When does the well (3 + r)e^(−r) first bind in the s wave? Pointwise and averaged bounds

Take H = −∇² − g v(r) (ħ = 1, mass ½) in the continuum in three dimensions, with v(r) = (3 + r)e^(−r). Bound states with ℓ = 0 appear at g = g₁, g₂, …. Write the radial function at zero energy as f/r, and bound g₁ by iterating from f₀ = 1. Compare the start 1 − e^(−r), and the case of v multiplied by e^(−r).

Bounds are rounded outwards (lower ones down, upper ones up), and Temple's parameter ρ is rounded down. Errors and gaps come from the printed numbers.

Let h = Gf be the bounded solution of −h″ = v f with h(0) = 0. G has a positive kernel and eigenvalues 1/gⱼ, so g₁ lies between the extremes of f/Gf for any positive f (Collatz–Wielandt). Put fₙ₊₁ = Gfₙ.

v f₀ = (3 + r)e^(−r)
f₁ = 5 − (5 + r)e^(−r)
f₀/f₁ has its minimum 1/5 = 1/5 = 0.2 at r = ∞, and diverges at r = 0.
v f₁ = (15 + 5r)e^(−r) − (15 + 8r + r²)e^(−2r)
f₂ = 151/8 − (25 + 5r)e^(−r) + (49/8 + 5r/2 + r²/4)e^(−2r)
f₁/f₂ has its minimum 5/(151/8) = 40/151 ≈ 0.26490 at r = ∞, and has its maximum, from the slopes, 4/(41/4) = 16/41 ≈ 0.39024 at r = 0.
v f₂ = (453/8 + 151r/8)e^(−r) − (75 + 40r + 5r²)e^(−2r) + (147/8 + 109r/8 + 13r²/4 + r³/4)e^(−3r)
f₃ = 43459/648 − (755/8 + 151r/8)e^(−r) + (245/8 + 25r/2 + 5r²/4)e^(−2r) − (2149/648 + 443r/216 + 5r²/12 + r³/36)e^(−3r)
f₂/f₃ has its minimum (151/8)/(43459/648) = 12231/43459 ≈ 0.28144 at r = ∞, and has its maximum, from the slopes, (41/4)/(1871/54) = 1107/3742 ≈ 0.29583 at r = 0. Then f₄ is found in the same way, but not written out.

G is symmetric, so aᵢ₊ⱼ = ∫₀^∞ v fᵢ fⱼ dr depends only on i + j, and each aₖ/aₖ₊₁ is a Rayleigh quotient above g₁.
a₀ = 3 + 1 = 4
a₁ = 15 + 5 − 15/2 − 2 − 1/4 = 41/4 = 10.25, a₀/a₁ = 16/41 ≈ 0.3902439
a₂ = 453/8 + 151/8 − 75/2 − 10 − 5/4 + 49/8 + 109/72 + 13/54 + 1/54 = 1871/54 ≈ 34.64815, a₁/a₂ = 1107/3742 ≈ 0.2958311
a₃ = 1666211/13824 ≈ 120.5303, a₂/a₃ = 478976/1666211 ≈ 0.2874642
a₄ ≈ 421.1685, a₃/a₄ ≈ 0.2861807

Temple's inequality needs a number ρ ≤ g₂. Here Tr G = ∫ r v dr = 5, so g₁ ≤ a₁/a₂ ≤ 0.2959 gives g₂ ≥ 1/(5 − 1/0.2959) ≥ 0.617. With ρ = 0.617, g₁ ≥ (ρaₖ₊₁ − aₖ)/(ρaₖ₊₂ − aₖ₊₁) if the numerator is positive, and k = 0 gives about 2.32425/11.1279. The row for fₙ gives the extremes of fₙ₋₁/fₙ, and then Temple's lower and Rayleigh's upper bound from the unrounded moments up to a₂ₙ, each pair with its relative gap.

iterate | least ratio | greatest | gap/g₁ | Temple | Rayleigh | gap/g₁
f₁ | 0.200 | none | open | 0.208 | 0.2959 | 31%
f₂ | 0.264 | 0.391 | 44% | 0.28507 | 0.28619 | 0.39%
f₃ | 0.2814 | 0.2959 | 5.1% | 0.285884 | 0.2859189 | 0.012%
f₄ | 0.28502 | 0.2875 | 0.87% | 0.28590914 | 0.28591030 | 0.00041%

A validated node count gives 0.285909993 < g₁ < 0.285909994, and g₂ ≈ 1.555. Measured from the middle of that interval, the last step divided the least ratio's error by 5.1 and Rayleigh's by 29. Knowing g₂ ≥ 1.55 would raise Temple's bound at f₂ to 0.285890, and cut its error from 0.29% to 0.0070%.

Starting instead from f₀ = 1 − e^(−r):
v f₀ = (3 + r)e^(−r) − (3 + r)e^(−2r)
f₁ = 4 − (5 + r)e^(−r) + (1 + r/4)e^(−2r)
f₀/f₁ has its minimum 1/4 = 1/4 = 0.25 at r = ∞, and has its maximum, from the slopes, 1/(9/4) = 4/9 ≈ 0.44444 at r = 0.
v f₁ = (12 + 4r)e^(−r) − (15 + 8r + r²)e^(−2r) + (3 + 7r/4 + r²/4)e^(−3r)
f₂ = 3101/216 − (20 + 4r)e^(−r) + (49/8 + 5r/2 + r²/4)e^(−2r) − (13/27 + 25r/108 + r²/36)e^(−3r)
f₁/f₂ has its minimum 4/(3101/216) = 864/3101 ≈ 0.27862 at r = ∞, and has its maximum, from the slopes, (9/4)/(403/54) = 243/806 ≈ 0.30149 at r = 0.
a₀ = 3 + 1 − 3 − 1/2 + 1 + 1/9 = 29/18 ≈ 1.611111
a₁ = 12 + 4 − 27/2 − 3 − 1/4 + 6 + 13/12 + 5/54 − 3/4 − 7/64 − 1/128 = 19211/3456 ≈ 5.558738, a₀/a₁ = 5568/19211 ≈ 0.2898339
a₂ = 83788487/4320000 ≈ 19.39548, a₁/a₂ = 24013750/83788487 ≈ 0.2865996
So a₁/a₂ gives g₁ ≤ 0.28660, an error of 0.24% instead of 3.5%, and f₁/f₂ lies between 0.2786 and 0.302, a gap of 8.2% instead of 44%.

For v multiplied by e^(−r), from f₀ = 1:
v f₀ = (3 + r)e^(−2r)
f₁ = 1 − (1 + r/4)e^(−2r)
f₀/f₁ has its minimum 1/1 = 1 at r = ∞, and diverges at r = 0.
v f₁ = (3 + r)e^(−2r) − (3 + 7r/4 + r²/4)e^(−4r)
f₂ = 385/512 − (1 + r/4)e^(−2r) + (127/512 + r/8 + r²/64)e^(−4r)
f₁/f₂ has its minimum 1/(385/512) = 512/385 ≈ 1.3299 at r = ∞, and has its maximum, from the slopes, (7/4)/(113/128) = 224/113 ≈ 1.9823 at r = 0.
a₀ = 3/2 + 1/4 = 7/4 = 1.75
a₁ = 3/2 + 1/4 − 3/4 − 7/64 − 1/128 = 113/128 = 0.8828125, a₀/a₁ = 224/113 ≈ 1.982301
a₂ = 2045/3456 ≈ 0.5917245, a₁/a₂ = 3051/2045 ≈ 1.491932
a₃ = 11571263/28311552 ≈ 0.4087117, a₂/a₃ = 16752640/11571263 ≈ 1.447780
a₄ ≈ 0.2836534, a₃/a₄ ≈ 1.440884
Tr G = 1 and g₁ ≤ a₁/a₂ ≤ 1.492 allow ρ = 3.03. Temple's quotient at f₂ is about 0.646672/0.450758, so the moments give 1.4346 ≤ g₁ ≤ 1.4409, while f₁/f₂ lies between 1.32 and 1.99. These gaps are 0.44% and 47% of the node count's g₁ ≈ 1.439.